Local energies of the spin-1 Ising comb with a field along x

Each cell n ∈ ℤ has spins aₙ and bₙ of length 1 (ħ = 1), and

H = Σₙ [−aᶻₙaᶻₙ₊₁ − aᶻₙbᶻₙ − 1.5 (aˣₙ + bˣₙ)].

Bound the ground-state energy per cell, e, by Barta's inequality with Jastrow functions.

Bounds are rounded outwards (lower ones down, upper ones and ⟨H⟩ up). Gaps come from the printed bounds.

No off-diagonal element in the z basis is positive. The ground state is then nonnegative, so for any ψ > 0, e is an average of the local energy Hψ/ψ per cell over configurations, and at least its minimum. For spins of length s and z component m, put ψ = φ Π √binomial(2s, s + m). A step from m to m ± 1 then contributes s ∓ m in place of a square root. A pattern lists the sites in the order a₁, b₁, a₂, … and repeats. In patterns, +, 0 and − are m = 1, 0 and −1.

For φ = 1 the local energy is −5 on ++, −4 on +0, −3 on +− and −4.5 on +++0, and a search of all patterns finds nothing lower than −5.

For φ = Πₙ u^((aᶻₙ)² + (bᶻₙ)²), lowering aᶻₙ multiplies φ by u^(−2aᶻₙ + 1); lowering bᶻₙ, by u^(−2bᶻₙ + 1) (with the values before the move).

pattern | local energy | at u = 7/5
++ | −2 − 3u⁻¹ | −4.1429
+0 | −1 − 1.5(u⁻¹ + u) | −4.1714
+− | −3u⁻¹ | −2.1429
0+ | −1.5(u⁻¹ + u) | −3.1714
00 | −3u | −4.2000
+++0 | −1.5 − 2.25u⁻¹ − 0.75u | −4.1571

Each piece of the local energy depends on at most three consecutive spins, so a configuration is a path through overlapping words, and the lowest is a cycle. The table shows a few, including the lowest from a search of them all, the pattern 00, so e ≥ −4.2.

For φ = Πₙ u^((aᶻₙ)²) v^(aᶻₙbᶻₙ + bᶻₙaᶻₙ₊₁) w^((bᶻₙ)²), lowering aᶻₙ multiplies φ by u^(−2aᶻₙ + 1) v^(−bᶻₙ₋₁ − bᶻₙ); lowering bᶻₙ, by v^(−aᶻₙ − aᶻₙ₊₁) w^(−2bᶻₙ + 1).

pattern | local energy | at u = 17/12, v = 23/19, w = 25/24
++ | −2 − 1.5(u⁻¹v⁻² + v⁻²w⁻¹) | −3.7052
+0 | −1 − 1.5u⁻¹ − 0.75(v⁻²w + v²w) | −3.7368
+− | −1.5(u⁻¹v² + v²w⁻¹) | −3.6617
0+ | −1.5w⁻¹ − 0.75(uv⁻² + uv²) | −3.7220

With words of three spins, the search finds no cycle below the pattern +0, so e ≥ −3.7368.

For φ = Πₙ u^((aᶻₙ)²) v^(aᶻₙbᶻₙ) w^(aᶻₙaᶻₙ₊₁) t^(bᶻₙaᶻₙ₊₁), lowering aᶻₙ multiplies φ by u^(−2aᶻₙ + 1) v^(−bᶻₙ) w^(−aᶻₙ₋₁ − aᶻₙ₊₁) t^(−bᶻₙ₋₁); lowering bᶻₙ, by v^(−aᶻₙ) t^(−aᶻₙ₊₁).

pattern | local energy | at u = 7/6, v = 4/3, w = 4/3, t = 8/7
++ | −2 − 1.5(u⁻¹v⁻¹w⁻²t⁻¹ + v⁻¹t⁻¹) | −3.4590
+0 | −1 − 1.5u⁻¹w⁻² − 0.75(v⁻¹t⁻¹ + vt) | −3.3583
+− | −1.5(u⁻¹vw⁻²t + vt) | −3.3878
0+ | −1.5 − 0.75(uv⁻¹t⁻¹ + uvt) | −3.4076
+++0 | −1.5 − 0.75(u⁻¹v⁻¹w⁻² + u⁻¹w⁻²t⁻¹) − 1.125v⁻¹t⁻¹ − 0.375vt | −3.3973
++0+ | −0.5 − 0.75(u⁻¹v⁻¹t⁻¹ + v⁻¹ + t⁻¹) − 0.375(uv⁻¹w⁻²t⁻¹ + uvw²t) | −3.48731
++0++0 | −2/3 − 0.5(u⁻¹v⁻¹w⁻¹ + u⁻¹w⁻¹t⁻¹ + v⁻¹ + t⁻¹) − 0.25(v⁻¹t⁻¹ + vt + uv⁻¹w⁻²t⁻¹ + uvw²t) | −3.4443
++0+0− | −5/6 − 0.5(u⁻¹v⁻¹t + v⁻¹ + t) − 0.25(uv⁻¹w⁻¹t⁻¹ + uv⁻¹wt + uvw⁻¹t⁻¹ + uvwt) | −3.4718

With words of five spins, the search finds no cycle below the pattern ++0+, so e ≥ −3.4874.

A matrix-product state of bond dimension 32 gives e ≤ −3.271. Each row below optimizes one factor for every product of z components of its type and of even degree. Distances count places in the order above. The factors printed above were simplified, so a row of the same type can do better. A gap is the distance to −3.271 as a fraction of |e| ≈ 3.271.

products | factors | e ≥ | gap | some lowest patterns | ⟨H⟩ in ψ | time
one site | 2 | −4.163 | 27% | ++, 00 | −2.846 | 0.01 s
pairs, distance ≤ 1 | 4 | −3.724 | 14% | ++, +0, 0+ | −2.998 | 0.01 s
pairs, distance ≤ 2 | 6 | −3.426 | 4.7% | ++, +0, +++0 | −3.209 | 0.03 s
pairs, distance ≤ 3 | 8 | −3.407 | 4.2% | +0, +++0, +++− | −3.223 | 0.09 s
pairs, distance ≤ 4 | 10 | −3.378 | 3.3% | +0, −0−0−−, ++++0++++− | not computed | 0.5 s
degree ≤ 4, distance ≤ 1 | 6 | −3.712 | 13% | +0, +−, 00 | −2.997 | 0.03 s
degree ≤ 4, distance ≤ 2 | 16 | −3.369 | 3.0% | ++, +0, 00 | −3.225 | 0.2 s

So local energies and that state give −3.369 ≤ e ≤ −3.271. The lower bound comes from the optimized factors of the row “degree ≤ 4, distance ≤ 2”, by a separate certificate that is not printed. For comparison, locally translation-invariant density matrices on four spins give e ≥ −3.345 (0.06 s), a gap of 0.074, which is 1.3 times narrower than the 0.098 of local energies. Altogether, with those density matrices, −3.345 ≤ e ≤ −3.271.